11 repelling beads joined by 10 springs into a tree

Classical beads a to k move in three dimensions. Each of the springs ab, bc, bk, cd, de, dh, ef, eg, hi, hj has the energy r²/2, and each of the 55 pairs of beads adds 1/r, r being their distance. Springs can cross. Enclose the lowest energy E₀.

Bounds are rounded outwards (lower ones down, upper ones up), the best c down, and energies in other dimensions up. Unless stated otherwise, gaps come from the printed bounds, and shares of the gap are rounded so that they add up.

For any w > 0, 1/r ≥ m(w) − wr²/2 with m = (3/2)w^(1/3), and equality at w = 1/r³. Giving each pair a weight w leaves Σ m(w) plus a quadratic form in the positions, with the matrix Ω = L − L(w), where L is the springs' graph Laplacian and L(w) that of the weights. So Ω ⪰ 0 proves E₀ ≥ Σ m(w).

Equal weights. The degrees are 1, 3, 2, 3, 3, 1, 1, 3, 1, 1, 1, and det(λ − L) = λ(λ − 1)³(λ² − 4λ + 1)(λ⁵ − 13λ⁴ + 60λ³ − 116λ² + 83λ − 11). Its lowest nonzero root, 0.1691, must cover the eigenvalue 11w of L(w), so w = 0.01537 (rounded down) and E₀ ≥ 20.51.

Paths. There are 10, 13, 12, 12, 8 pairs at graph distances D = 1, 2, 3, 4, 5. Try w = c/D³. By Cauchy–Schwarz a pair's r² is at most D times the sum of r² along a shortest path, so it loads each spring there by c/D², shared equally among such paths. The loads, divided by c, are
cd: 1 + 3/4 + 8/9 + 8/16 + 8/25 = 3.4589
de dh: 1 + 4/4 + 7/9 + 8/16 + 4/25 = 3.4378
bc: 1 + 3/4 + 4/9 + 8/16 + 8/25 = 3.0144
ef eg hi hj: 1 + 2/4 + 2/9 + 3/16 + 2/25 = 1.9897
ab bk: 1 + 2/4 + 1/9 + 2/16 + 4/25 = 1.8961
Loads up to 1 keep Ω ⪰ 0, so c ≈ 0.2891. The unrounded c gives m ≈ 0.9918, 0.4959, 0.3306, 0.2480, 0.1984 and E₀ ≥ 24.89. Testing Ω directly allows c = 0.3816, for 27.30.

Free weights. E is convex in the Gram matrix of the beads, so its minimum in 10 dimensions is easy to find, and its unrounded distances give the best w, here rounded down.
pairs | D | r | w | m | r in 3D
ab bk | 1 | 1.226 | 0.543 | 1.2237 | 1.23
bc | 1 | 1.533 | 0.277 | 0.9778 | 1.53
cd | 1 | 1.630 | 0.23 | 0.9190 | 1.63
de dh | 1 | 1.641 | 0.226 | 0.9137 | 1.64
ef eg hi hj | 1 | 1.247 | 0.515 | 1.2023 | 1.25
ac ck | 2 | 2.532 | 0.0616 | 0.5924 | 2.53
ak | 2 | 1.795 | 0.172 | 0.8342 | 1.79
bd | 2 | 3.163 | 0.0316 | 0.4742 | 3.16
ce ch | 2 | 2.849 | 0.0432 | 0.5263 | 2.85
df dg di dj | 2 | 2.666 | 0.0527 | 0.5624 | 2.67
eh | 2 | 2.808 | 0.0451 | 0.5339 | 2.81
fg ij | 2 | 1.784 | 0.176 | 0.8406 | 1.78
ad dk | 3 | 4.097 | 0.0145 | 0.3658 | 4.10
be bh | 3 | 4.250 | 0.013 | 0.3527 | 4.25
cf cg ci cj | 3 | 3.745 | 0.019 | 0.4003 | 3.75
ei ej fh gh | 3 | 3.688 | 0.0199 | 0.4065 | 3.69
ae ah ek hk | 4 | 5.125 | 0.00742 | 0.2926 | 5.13
bf bg bi bj | 4 | 5.037 | 0.00782 | 0.2977 | 5.04
fi fj gi gj | 4 | 4.472 | 0.0111 | 0.3346 | 4.30–4.65
af ag ai aj fk gk ik jk | 5 | 5.860 | 0.00496 | 0.2558 | 5.72–6.00
Ω has the diagonal 0.174, 1.548, 1.207, 2.047, 1.588, 0.177, 0.177, 1.588, 0.177, 0.177, 0.174, and exact elimination finds only the positive pivots 0.174, 0.349, 0.283, 0.480, 0.891, 0.003, 0.002, 0.05, 0.0008, 0.0003. So E₀ ≥ 29.401. Weights of 14 digits (0.02 s) give 29.4201, and with the best of 150 descents in 3D,
29.4201 ≤ E₀ ≤ 29.4234.

Relative to the upper bound, the gap is 30% with equal weights, 15% with paths, 7.2% with the best c and 0.011% with free weights. The relaxed optimum spans 5 dimensions (numerically), with Σx² = 49.8, 22.3, 1.61, 1.59, 1.59 along its principal axes. The trial has Σx² = 49.8, 22.4, 4.77. Of the gap, from unrounded values, 0.1% is the quadratic form Ω, and the tangents lose 99.9%, led by the rows of fi (65.1%) and af (34.2%). The best energies found in 1D (35.7219) and in 2D (29.5142) obey the same bound.